Ground-state bootstrap of coupled anharmonic modes

On the whole of ℝ², with ħ = 1, H = ½(p_x² + p_y²) + V and
  V = −2x² + x⁴ + 0.5y² + 0.5y⁴ + 0.5xy + 0.5xy³.
Bound the ground energy E₀ on both sides.

Bounds, including derived ones, are rounded outwards (lower ones down, upper ones up). Widths and growth factors come from the printed numbers, and keep two significant digits.

The ground state is invariant under (x, y) → (−x, −y). The partial derivatives of V are
  V_x = 4x³ + 0.5y³ − 4x + 0.5y
  V_y = 1.5xy² + 2y³ + 0.5x + y
Stationarity, ⟨[H, O]⟩ = 0, gives
  O = xp_x: ⟨p_x²⟩ = 4⟨x⁴⟩ + 0.5⟨xy³⟩ − 4⟨x²⟩ + 0.5⟨xy⟩
  O = yp_y: ⟨p_y²⟩ = 1.5⟨xy³⟩ + 2⟨y⁴⟩ + 0.5⟨xy⟩ + ⟨y²⟩
  O = xp_y − yp_x: −4⟨x³y⟩ + 1.5⟨x²y²⟩ + 2⟨xy³⟩ − 0.5⟨y⁴⟩ + 0.5⟨x²⟩ + 5⟨xy⟩ − 0.5⟨y²⟩ = 0
So E₀ = ⟨ε⟩, with ε = 3x⁴ + 1.5xy³ + 1.5y⁴ − 4x² + xy + y².

Every state has ⟨O†O⟩ ≥ 0, and the ground state also has ⟨O†[H, O]⟩ ≥ 0, as O cannot lower its energy. For O = ∂_x + W, with a polynomial W, these are ⟨P⟩ ≥ 0 and ⟨N⟩ ≥ 0, where
  P = xV_x + W² − W_x, N = ½V_xx − 2WV_x + 0.5|∇W|², and likewise in the other variables.

From below:
  O = ∂_x + 0.6x + 0.4y: P₁ = 4x⁴ + 0.5xy³ − 3.64x² + 0.98xy + 0.16y² − 0.6
  O = ∂_y + 0.4x + 1.1y: P₂ = 1.5xy³ + 2y⁴ + 0.16x² + 1.38xy + 2.21y² − 1.1
  ε − 0.5P₁ − 0.5P₂ = x⁴ + 0.5xy³ + 0.5y⁴ − 2.26x² − 0.18xy − 0.185y² + 0.85
This equals −0.52 + vᵀGv, where the positive pivots of G's Gaussian elimination show that it is a sum of squares:
  v = (y², xy, x², 1), G = [0.5, 0.25, −0.07, −0.0925; 0.25, 0.14, 0, −0.09; −0.07, 0, 1, −1.13; −0.0925, −0.09, −1.13, 1.37], pivots ≈ 0.50, 0.015, 0.91, 0.033
Hence E₀ ≥ −0.52.

From above:
  O = ∂_x + 2.2x + 0.101y: N₃ = −17.6x⁴ − 0.808x³y − 2.2xy³ − 0.101y⁴ + 23.6x² − 1.392xy − 0.101y² + 0.4251005
  O = ∂_y + 0.101x + 2.04y: N₄ = −0.303x²y² − 6.524xy³ − 8.16y⁴ − 0.101x² − 0.742xy − 1.08y² + 2.5859005
  −ε − 0.18N₃ − 0.27N₄ = 0.168x⁴ + 0.14544x³y + 0.08181x²y² + 0.65748xy³ + 0.72138y⁴ − 0.22073x² − 0.5491xy − 0.69022y² − 0.774711225
This equals −1.1 + vᵀGv:
  v = (y², xy, x², 1), G = [0.72138, 0.32874, −0.09, −0.34511; 0.32874, 0.26181, 0.07272, −0.27455; −0.09, 0.07272, 0.168, −0.110365; −0.34511, −0.27455, −0.110365, 0.325288775], pivots ≈ 0.72, 0.11, 0.041, 0.0088
Hence E₀ ≤ 1.1.

Give weight 1 to x and y and weight 2 to each momentum. Both conditions, for all O up to a total weight, and stationarity, for products of two such O, form a semidefinite program in the moments. Its least and greatest ⟨H⟩ bound E₀, and its duals are checked exactly. The width between the bounds is relative to the zero-point energy, E₀ − min V ≈ 1.67.

constraints | free moments | lower | upper | width | seconds
⟨V⟩ with position moments only | 8 | −1.1745 | none | — | 0.02
weight 2, without ⟨O†[H, O]⟩ ≥ 0 | 7 | −0.48 | none | — | 0.02
weight 2 (8 operators) | 7 | −0.48 | 0.94 | 0.85 | 0.05
weight 3 (16 operators) | 15 | 0.445 | 0.73 | 0.17 | 0.07
weight 4 (30 operators) | 24 | 0.49206 | 0.584 | 0.055 | 0.2
weight 5 (50 operators) | 39 | 0.4926350 | 0.49293 | 1.8×10⁻⁴ | 0.6
weight 6 (80 operators) | 55 | 0.49264442 | 0.4926467 | 1.4×10⁻⁶ | 2
weight 7 (120 operators) | 79 | 0.49264465 | 0.49264468 | 1.8×10⁻⁸ | 10

Trial states give E₀ ≤ 0.566 (Hartree product) and E₀ ≤ 0.49264467 (44 oscillator states a variable). The bootstrap's upper bound passes the first at weight 5.

With constraints left out at weight 5, each bound's distance from the opposite end of the best interval, [0.49264465, 0.49264467], grows by the factor in brackets:

restriction | lower | upper
momenta appear in no product | 0.432 (×6300) | 0.78 (×1000)
no product of two momenta | 0.49184 (×83) | 0.587 (×330)
no O above weight 2 mixes variables | 0.4902 (×250) | 0.525 (×110)
⟨O†O⟩ only to weight 4 | 0.492561 (×8.7) | 0.505 (×43)
no O of weight 5 acts on x | 0.49207 (×59) | 0.581 (×310)

The same constraints bound other means. The further columns are uncertified.

mean of | certified at weight 5 | a loose optimum at weight 2, without ⟨O†[H, O]⟩ ≥ 0 | Hartree product state
x² | [0.63260, 0.63281] | 1.16 | 0.58
y² | [0.36802, 0.36808] | 0.58 | 0.31
xy | [−0.16515, −0.16503] | −0.41 | 0 within 10⁻⁴
x⁴ | [0.83826, 0.83863] | 1.34 | 0.73
p_x² | [0.65245, 0.65304] | 0.29 | 0.60

The covariance of x and y is in [−0.16515, −0.16503], so they are anticorrelated. O = x − 0.38y − 0.12x³ + 0.05x²y − 0.01xy² has zero mean, ⟨O[H, O]⟩ ≤ 0.3767 and ⟨O²⟩ ≥ 0.5816, so E₁ − E₀ ≤ 0.648 (diagonalization gives 0.637). The harmonic approximation min V + ½Σω, with min V ≈ −1.174 and ω ≈ 1.14, 3.08, gives 0.936, which is provably too high.